Anticommutation bounds for Ising bonds with mixed axes on a 13-site fragment of the face-centred cubic lattice

With Pauli matrices X, Y, Z on 13 sites, H is the sum of
−2XᵢXⱼ on i–j = 2–4, 4–6, 4–8, 4–10, 4–13, 5–9, 5–11, 6–10, 6–12, 9–11, 10–12, 10–13
−ZᵢZⱼ on i–j = 1–3, 1–5, 2–6, 3–5, 3–7, 3–9, 3–11, 5–12, 6–13, 7–9, 8–10, 9–12
Bound its lowest eigenvalue E₀.

Bounds, including those on the stars' eigenvalues, are rounded outwards (lower ones down, upper ones up). Percentages come from the printed bounds.

The 24 terms alone give E₀ ≥ −12×2 − 12×1 = −36. If strings P anticommute in pairs, (Σ cP)² = Σ c². Split H into such groups, and add up their minima:
  −2X₂X₄ − Z₂Z₆ ≥ −√5
  −2X₄X₈ − Z₈Z₁₀ ≥ −√5
  −2X₄X₁₃ − Z₆Z₁₃ ≥ −√5
  −2X₅X₉ − Z₁Z₅ ≥ −√5
  −2X₅X₁₁ − Z₃Z₁₁ ≥ −√5
  −2X₆X₁₂ − Z₅Z₁₂ ≥ −√5
  −2X₉X₁₁ − Z₇Z₉ ≥ −√5
  −2X₁₀X₁₂ − Z₉Z₁₂ ≥ −√5
  the 8 terms left, one by one, ≥ −12
So E₀ ≥ −8×√5 − 4×2 − 4×1 ≥ −29.889.

Halving some terms between two groups does better:
  −2X₂X₄ − 0.5Z₂Z₆ ≥ −√4.25
  −2X₄X₆ − 0.5Z₂Z₆ ≥ −√4.25
  −2X₄X₈ − 0.5Z₈Z₁₀ ≥ −√4.25
  −2X₄X₁₀ − 0.5Z₈Z₁₀ ≥ −√4.25
  −2X₄X₁₃ − 0.5Z₆Z₁₃ ≥ −√4.25
  −2X₅X₉ − Z₃Z₅ ≥ −√5
  −X₅X₁₁ − Z₁Z₅ ≥ −√2
  −X₅X₁₁ − Z₃Z₁₁ ≥ −√2
  −2X₆X₁₀ ≥ −2
  −2X₆X₁₂ − Z₅Z₁₂ ≥ −√5
  −X₉X₁₁ − Z₃Z₉ ≥ −√2
  −X₉X₁₁ − Z₇Z₉ ≥ −√2
  −2X₁₀X₁₂ − Z₉Z₁₂ ≥ −√5
  −2X₁₀X₁₃ − 0.5Z₆Z₁₃ ≥ −√4.25
  −Z₁Z₃ ≥ −1
  −Z₃Z₇ ≥ −1
So E₀ ≥ −6×√4.25 − 3×√5 − 4×√2 − 2 − 2×1 ≥ −28.735.

Or split H into stars, each with half of each of one site's bonds. Their lowest eigenvalues are at least −1 for {1,7}, −1.119 for {2,8}, −2.5 for {3}, −5 for {4}, −2.501 for {5,9}, −3.163 for {6}, −4.032 for {10}, −2.062 for {11,13} and −2.237 for {12}, so E₀ ≥ −30.296.

From above, take a stabilizer state with X₂X₄ = X₄X₆ = X₄X₈ = X₄X₁₀ = X₄X₁₃ = X₅X₉ = X₅X₁₁ = X₆X₁₂ = Z₁Z₃ = Z₃Z₇ = +1. Then X₆X₁₀ = X₄X₆·X₄X₁₀ = +1, X₉X₁₁ = X₅X₉·X₅X₁₁ = +1, X₁₀X₁₂ = X₄X₆·X₄X₁₀·X₆X₁₂ = +1 and X₁₀X₁₃ = X₄X₁₀·X₄X₁₃ = +1. The other 10 terms average 0, as each anticommutes with one of these (Z₁Z₅ with X₅X₉, Z₂Z₆ with X₂X₄, Z₃Z₅ with X₅X₉, Z₃Z₉ with X₅X₉, Z₃Z₁₁ with X₅X₁₁, Z₅Z₁₂ with X₅X₉, Z₆Z₁₃ with X₄X₆, Z₇Z₉ with X₅X₉, …). So E₀ ≤ −12×2 − 2×1 = −26.

A Lanczos vector on 8192 states certifies E₀ ≤ −27.84047. Relative to that upper bound, the groups are 3.2% off, the stars 8.8% and the stabilizer state 6.6%. A moment bound minimizes ⟨H⟩ requiring only ⟨O†O⟩ ≥ 0, for O in the span of 1 and:
  the 39 single Paulis (46 moments after symmetry): no gain over −36
  the 24 terms, knowing only which anticommute (Lovász): E₀ ≥ −28.601, 2.7% off
  the terms, with their true products (163 moments): E₀ ≥ −28.201, 1.3% off
  + all strings on a site or bond (381 moments, 0.2 s): E₀ ≥ −27.875, 0.12% off
  + products of touching terms (767 moments, 0.8 s): E₀ ≥ −27.8405, <0.001% off
  + products of any two terms (2995 moments, 21 s): E₀ ≥ −27.8405, <0.001% off

Uncertified means of each type of term:
term | Lovász | last relaxation | a ground state
XX | 0.912 | 0.913 | 0.913
ZZ | 0.560 | 0.495 | 0.495